The transverse-field Ising model on a polyhedron of 4 triangles and 12 quadrilaterals, at Γ = 0.5

With Pauli matrices on 16 sites, H = C − Γ Σ Xᵢ and C = Σ J ZᵢZⱼ over 30 bonds:
J = 1 on the path 1–2–…–16, 1–3, 1–9, 2–8, 3–7, 3–16, 4–13, 4–15, 5–7, 6–13, 7–12, 8–11, 9–16, 10–12, 12–16, 14–16
Bound the lowest energy E₀.

Bounds are rounded outwards (lower ones down, upper ones up), and the values g(b) are rounded down before they are summed. Errors come from the printed bounds.

C is least, −18, in 22 configurations, such as {3,5,6,8,9,12,14,15} down, which frustrates 1–2, 4–13, 5–6, 8–9, 10–11, 14–15. So −18 − 16×0.5 = −26 ≤ E₀ ≤ −18. Give each site half of its bonds' energy, of size at most ½Σ|J|. Xᵢ anticommutes with that, so E₀ ≥ −8×√(0.5² + 1.5²) − 4×√(0.5² + 2²) − 4×√(0.5² + 2.5²) ≥ −31.094. That ignores frustration. Sharing out only 0.2C, and bounding the rest by C's minimum, E₀ ≥ −0.8×18 − 8×√(0.5² + 0.3²) − 4×√(0.5² + 0.4²) − 4×√(0.5² + 0.5²) ≥ −24.455.

No off-diagonal element is positive, so E₀ ≥ min Hψ/ψ over configurations, for any ψ > 0 (Barta). Take ψ = r^(C/2) with r = 0.623. If flipping site i raises C by 2bᵢ, then Hψ/ψ = Σ g(bᵢ) with g(b) = −b/2 − 0.5×0.623ᵇ, which is at least −2.547 at b = 5, −2.076 at 4, −1.621 at 3, −1.195 at 2, −0.812 at 1, −0.5 at 0, −0.303 at −1, −0.289 at −2, −0.568 at −3, −1.32 at −4, −2.828 at −5. The worst configuration at 7 of the 23 values of C:
C | configurations | down spins of the worst | Hψ/ψ
−18 | 22 | {3,5,6,8,9,12,14,15} | 4g(5) + 4g(2) + 8g(1) ≥ −21.464
−16 | 128 | {2,4,6,7,9,11,14} | 3g(4) + 5g(3) + g(2) + 5g(1) + 2g(−1) ≥ −20.194
−14 | 376 | {3,5,6,8,12,14,15} | 3g(5) + g(4) + g(3) + 2g(2) + 6g(1) + 2g(−1) + g(−2) ≥ −19.495
−4 | 7520 | {1,4,6,8,10} | 2g(4) + 3g(3) + g(2) + 3g(1) + g(0) + 3g(−1) + 2g(−3) + g(−5) ≥ −18.019
4 | 7072 | {1,5,8,10} | g(4) + 3g(3) + g(2) + 2g(1) + 2g(−1) + g(−2) + 4g(−3) + g(−4) + g(−5) ≥ −17.073
12 | 928 | {1,2,8,10} | g(3) + 2g(2) + 2g(1) + 2g(−1) + 6g(−3) + 2g(−4) + g(−5) ≥ −15.117
30 | 2 | {} | 8g(−3) + 4g(−4) + 4g(−5) ≥ −21.136
The other 16 values of C give at least −18.633, so Barta's bound is E₀ ≥ −21.464.

The eigenvector certifies −19.53285 ≤ E₀ ≤ −19.53284. It has mean X ≈ 0.38, and weight ≈ 0.54 on the 22 minima of C. Optimized Barta and Rayleigh bounds, with sizes counted after symmetry, and errors from that upper end relative to the 1.53284 that it gains below −18:
  log ψ ∝ C (1 parameter, 0.1 s): −21.449 (125%) and −19.268 (17%)
  a weight per bond (6 parameters, 0.2 s): −20.827 (84%) and −19.363 (11%)
  + ZᵢZⱼ at distance 2 (14 parameters, 0.5 s): −19.932 (26%) and −19.484 (3.2%)
  + all ZᵢZⱼ (21 parameters, 0.5 s): −19.852 (21%) and −19.489 (2.9%)
  + any function of each bᵢ (27 parameters, 0.9 s): −19.675 (9.3%) and −19.513 (1.3%)
Minimizing ⟨H⟩ subject only to ⟨O†O⟩ ≥ 0 needs no enumeration. It gives −22.581 (199%; 66 moments) with O spanned by 1 and single Paulis, −21.188 (108%; 175 moments, 0.1 s) with bond ZZ too and −19.852 (21%; 1348 moments, 5 s) with all bond strings.

The two simple lower bounds at other fields, each retuned, with wC shared out among the sites and the rest bounded by C's minimum:
Γ | w | anticommutation ≥ | r | Barta ≥ | E₀ ≤
0.25 | 0.1 | −21.23 | 0.532 | −19.39 | −18.39
1 | 0.4 | −30.91 | 0.7212 | −26.64 | −23.62
3 | 1 | −56.88 | 0.8645 | −53.52 | −50.50
10 | 1 | −162.92 | 0.9528 | −161.97 | −160.74